Barta's bound for the XXZ model on a polyhedron of 16 triangles and 8 quadrilaterals

For 18 spins 1/2, H = Σ (−SᵢˣSⱼˣ − SᵢʸSⱼʸ + SᵢᶻSⱼᶻ) over 40 bonds: the path 1–2–…–18, 1–3, 1–4, 2–4, 2–9, 3–14, 3–16, 4–14, 5–7, 5–8, 5–9, 6–8, 7–14, 8–12, 9–16, 9–17, 10–12, 10–13, 11–13, 12–14, 13–17, 15–17, 15–18, 16–18. Bound the lowest energy E with total Sᶻ = 0, and the step from E to the lowest energy with Sᶻ = 1.

Bounds are rounded outwards (lower ones down, upper ones up) unless marked “about”. Errors and the step's range come from the printed bounds.

Every exchange element is −1/2, though the graph has odd loops, so E ≥ min Hψ/ψ for any ψ > 0 on the 48,620 configurations with 9 spins down. If a counts antiparallel bonds, ψ = 1 has Hψ/ψ = 10 − a. As a is at most 32 and averages 40×2×9×9/(18×17) = 360/17, −22 ≤ E ≤ −11.176.

Take ψ = tᵃ with t = 1.19. Exchanging an antiparallel bond's spins adds −½t^(the change in a) to the diagonal energy. The worst configuration at 12 of the 22 values of a:
a | configurations | down spins of the worst | Hψ/ψ
32 | 2 | {1,2,5,8,10,11,14,16,17} | −6 − ½(8t⁻² + 8t⁻³ + 4t⁻⁴ + 4t⁻⁶ + 8t⁻⁷) ≥ −14.084
29 | 48 | {2,4,6,7,9,12,13,15,16} | −4.5 − ½(2t + 2 + t⁻¹ + 8t⁻² + 8t⁻³ + 5t⁻⁴ + 3t⁻⁵) ≥ −14.184
28 | 174 | {1,4,7,8,9,11,13,15,16} | −4 − ½(6 + 4t⁻¹ + 8t⁻² + 8t⁻³ + 2t⁻⁴) ≥ −14.378
27 | 528 | {1,2,5,7,9,12,13,15,16} | −3.5 − ½(2t + 7 + 4t⁻¹ + 6t⁻² + 6t⁻³ + 2t⁻⁴) ≥ −14.269
25 | 2888 | {1,4,7…11,15,16} | −2.5 − ½(t³ + t² + 2t + 10 + 6t⁻¹ + 2t⁻² + 2t⁻³ + t⁻⁴) ≥ −14.311
23 | 6600 | {1,3,5,7,9,10,11,15,16} | −1.5 − ½(2t³ + 4t² + 3t + 8 + 6t⁻¹) ≥ −14.324
21 | 6712 | {3,4,5,7,10,11,14,15,16} | −0.5 − ½(6t³ + 4t² + 4t + 5 + 2t⁻¹) ≥ −14.109
19 | 4200 | {2,3,4,5,8,9,11,16,17} | 0.5 − ½(t⁶ + 2t⁵ + 2t³ + 4t² + 3t + 6 + t⁻¹) ≥ −13.029
17 | 2216 | {2,3,4,6,7,10,12,13,14} | 1.5 − ½(t⁸ + 2t⁶ + 2t⁴ + 2t² + 2t + 6 + 2t⁻¹) ≥ −11.803
15 | 744 | {1,3,4,5,7,8,12,13,14} | 2.5 − ½(t⁸ + t⁶ + 2t⁵ + t⁴ + 2t³ + t² + 4t + 3) ≥ −10.593
13 | 216 | {1,2,3,4,7,10,12,13,14} | 3.5 − ½(2t⁸ + 3t⁶ + 2t⁴ + 3t + 2 + t⁻¹) ≥ −9.992
11 | 48 | {1,2,4…10} | 4.5 − ½(2t⁷ + 2t⁶ + t⁵ + 2t³ + 2t² + 2t) ≥ −7.204
The other values of a give at least −14.276, so E ≥ −14.378. Raising t worsens the row a = 23, and lowering it a = 28. Numerically, those values of a hold 14% and 3.8% of the true state's weight.

For comparison, H is half the sum of the stars of 3, 4, 5 and 6 bonds around every site, with the minima −(3 + 2)/4, −(4 + 2)/4, −(5 + 2)/4 and −(6 + 2)/4, so E ≥ ½(−4×1.25 − 4×1.5 − 8×1.75 − 2×2) = −14.5.

The eigenvector certifies −13.20100 ≤ E ≤ −13.20099. Barta's and Rayleigh's bounds, each optimized, with parameters counted after symmetry and errors relative to that upper end:
  tᵃ (1 parameter, 0.1 s): −14.344 (8.7%) and −12.908 (2.2%)
  a factor per bond (7 parameters, 0.2 s): −13.984 (5.9%) and −13.147 (0.41%)
  + pairs at distance 2 (18 parameters, 0.5 s): −13.799 (4.5%) and −13.180 (0.16%)
  + all pairs (24 parameters, 0.6 s): −13.715 (3.9%) and −13.183 (0.14%)
Rayleigh's best t is about 1.266, and at its unrounded value Barta's bound is about −15.8.

With 8 spins down, such functions give [−13.442, −12.881]. So by them alone the step lies between −13.442 + 13.183 = −0.259 and −12.881 + 13.715 = 0.834, which doesn't even show its sign. That sector's eigenvector certifies [−12.89673, −12.89672], and the two eigenvectors narrow the difference to [0.30426, 0.30428].